Two qubits, and two modes with anisotropic and longitudinal coupling

With Pauli matrices X, Y, Z and untruncated oscillators a and b, in units of a's quantum,
H = 0.5(Z₁ + Z₂) + a†a + 0.5b†b + [(0.5(X₁ − X₂) + 0.25i(Y₁ − Y₂))a† + h.c.] + 0.6Z₂(b + b†).
Bound the ground energy E from below, by sums of squares and by constraints on the ground state's moments.

Bounds are rounded outwards (lower ones down, upper ones up). Gaps and percentages come from the printed numbers, unless stated otherwise.

H is real and commutes with Z₁Z₂(−1)^(a†a). A Ritz state with up to 16 quanta gives E ≤ −2.13751578, which is S ≈ 1.14 below the uncoupled level at −1.000. Dropping the squares A†A with A = 0.5(X₁ − X₂) + 0.25i(Y₁ − Y₂) + a and 0.5A†A with A = 1.2Z₂ + b leaves −1.345 + 0.75(Z₁ + Z₂) + 0.5X₁X₂ + 0.125Y₁Y₂, so E ≥ −2.8912, a gap of 0.66 S.

Any other squares A†A may be dropped too, if what remains acts on the qubits alone. Letting A combine a, a†, b, b† and qubit operators of the same symmetry gives −2.3164, closing 76% of that gap. Further terms in A, the best pair first, with the runners-up in brackets:
iY₂b and iY₂b†: −2.2041, 91% closed (in their place, the pair with iY₂a would reach about −2.2041 and that with X₂b −2.2172).
Z₁a and Z₁a†: −2.1694, 96% closed (in their place, the pair with Z₁Z₂a would reach about −2.1769 and that with X₂b −2.1776).
X₂b and X₂b†: −2.1425, 99% closed (in their place, the pair with Z₁X₂b would reach about −2.1482 and that with Z₂a −2.1556).
Z₂a and Z₂a†: −2.1400, 99.7% closed (in their place, the pair with X₁X₂a would reach about −2.1411 and that with iY₁X₂a −2.1414).

Pruned and rounded, such a certificate is H = R + Σ Qᵢⱼvᵢ†vⱼ, with Q positive semidefinite and given by its lower triangle:
v = (X₁, iY₁, X₂, iY₂, a, a†, Z₁a, Z₁a†, iY₂b, iY₂b†),
Q = [0.475; −0.29, 0.25; 0, −0.025, 1.001; −0.088, 0, −0.25, 0.274; 0.359, −0.032, −0.219, −0.144, 0.813; 0.089, −0.089, −0.281, 0.106, 0.021, 0.125; 0.074, −0.05, 0.004, −0.013, 0.04, 0.016, 0.017; −0.119, 0.102, −0.004, −0.013, −0.016, −0.04, −0.021, 0.045; 0.019, −0.029, −0.498, −0.018, 0.012, 0.143, 0.009, −0.002, 0.46; 0.019, 0.029, −0.102, 0.018, 0.143, 0.012, −0.002, 0.009, 0, 0.04].
Expanding reproduces H's terms with oscillators, for example:
X₁a: 0.359 + 0.089 − 0.05 + 0.102 = 0.5
iY₁a: −0.074 − 0.119 + 0.032 − 0.089 = −0.25
X₂a: −0.219 − 0.281 = −0.5
iY₂a: 0.144 + 0.106 = 0.25
Z₂b: 0.498 + 0.102 = 0.6
a†a: 0.813 + 0.125 + 0.017 + 0.045 = 1
b†b: 0.46 + 0.04 = 0.5
b: −0.018 + 0.018 = 0
Z₁X₂a: 0.004 − 0.004 = 0
iZ₁Y₂a: 0.013 − 0.013 = 0
What remains is R = −2.21, so E ≥ −2.21. This short version closes 90% of the first gap.

Allowing every A that is linear in the oscillators is the same as minimizing ⟨H⟩ over moments of degree 2 with all ⟨A†A⟩ ≥ 0, and gives −2.13804. An eigenstate also has ⟨[H, O]⟩ = 0, which that optimum violates. Of the most violated cases, these four gain most, with shares from unrounded bounds:
[H, Y₁Y₂b] = −0.6iY₁X₂ − i(X₁Y₂b + Y₁X₂b) − 0.5Y₁Y₂b − i(Y₁Z₂ab + Y₁Z₂a†b − Z₁Y₂ab − Z₁Y₂a†b) − 1.2i(Y₁X₂b² + Y₁X₂b†b) has the mean 0.013. Imposed alone, it closes 5.0% of what is left.
[H, X₁X₂b] = 0.6iX₁Y₂ − 0.5X₁X₂b + i(X₁Y₂b + Y₁X₂b) + 0.5(X₁Z₂ab − X₁Z₂a†b − Z₁X₂ab + Z₁X₂a†b) + 1.2i(X₁Y₂b² + X₁Y₂b†b) has the mean −0.012. Imposed alone, it closes 5.0% of what is left.
[H, Z₂b] = −0.6 − 0.5Z₂b − 0.5(X₂ab − X₂a†b) + i(Y₂ab + Y₂a†b) has the mean 0.0033. Imposed alone, it closes 1.8% of what is left.
[H, iY₁X₂b] = −0.6Y₁Y₂ + X₁X₂b − Y₁Y₂b − 0.5iY₁X₂b + 0.5i(Y₁Z₂ab − Y₁Z₂a†b) − Z₁X₂ab − Z₁X₂a†b − 1.2(Y₁Y₂b² + Y₁Y₂b†b) has the mean 0.014. Imposed alone, it closes 1.1% of what is left.
A ground state has ⟨O†[H, O]⟩ ≥ 0 as well, since O cannot lower its energy. The cases that limit the fourth moments are
O = a²: ⟨X₁a†²a − X₂a†²a + 0.5i(Y₁a†²a − Y₂a†²a) + 2a†²a²⟩ ≤ 0.
O = ab: ⟨0.6Z₂a†b†a + 0.5(X₁a†b†b − X₂a†b†b) + 0.25i(Y₁a†b†b − Y₂a†b†b) + 1.5a†b†ab⟩ ≤ 0.
O = b²: ⟨1.2Z₂b†²b + b†²b²⟩ ≤ 0.

In the table O runs over the products whose commutator fits the degree, and ⟨Oᵢ†[H, Oⱼ]⟩ is a positive matrix.
constraints | moments | lower bound | gap/S | time
degree 2: squares | 65 | −2.13804 | 4.6e-4 | 20 ms
and [H, O] | 65 | −2.13783 | 2.8e-4 | 20 ms
and O†[H, O] | 65 | −2.13783 | 2.8e-4 | 40 ms
degree 4: squares alone | 291 | −2.13804 | 4.6e-4 | 0.3 s
and O†[H, O] for O = a², ab, b² | 291 | −2.137598 | 7.2e-5 | 0.2 s
and [H, O] | 291 | −2.137557 | 3.6e-5 | 0.3 s
and O†[H, O] | 291 | −2.13751579 | 8.8e-9 | 0.9 s
Squares of degree 4 alone gain nothing, as their quartic terms cannot cancel. The solver's residuals are bounded with the ground state's ‖aᵏψ‖ ≤ 1.5ᵏ and ‖bᵏψ‖ ≤ 1.2ᵏ, which follow from taking those powers for O. Maximizing ⟨H⟩ under the last row's constraints gives E ≤ −2.1375100 with no trial state.

With ⟨H⟩ held below the Ritz bound, the sixth row encloses these moments of the equal mixture of ground states:
moment | first row's optimum (uncertified) | proved
⟨Z₁⟩ | −0.747 | [−0.7475, −0.7472]
⟨Z₂⟩ | −0.914 | [−0.9157, −0.9154]
⟨X₁a⟩ | −0.412 | [−0.4109, −0.4105]
⟨iY₁a⟩ | 0.273 | [0.2731, 0.2734]
⟨X₂a⟩ | 0.254 | [0.2532, 0.2535]
⟨iY₂a⟩ | −0.158 | [−0.1583, −0.1581]
⟨Z₂b⟩ | −1.029 | [−1.0303, −1.0300]
⟨a²⟩ | 0.226 | [0.2240, 0.2243]
⟨a†a⟩ | 0.205 | [0.2037, 0.2040]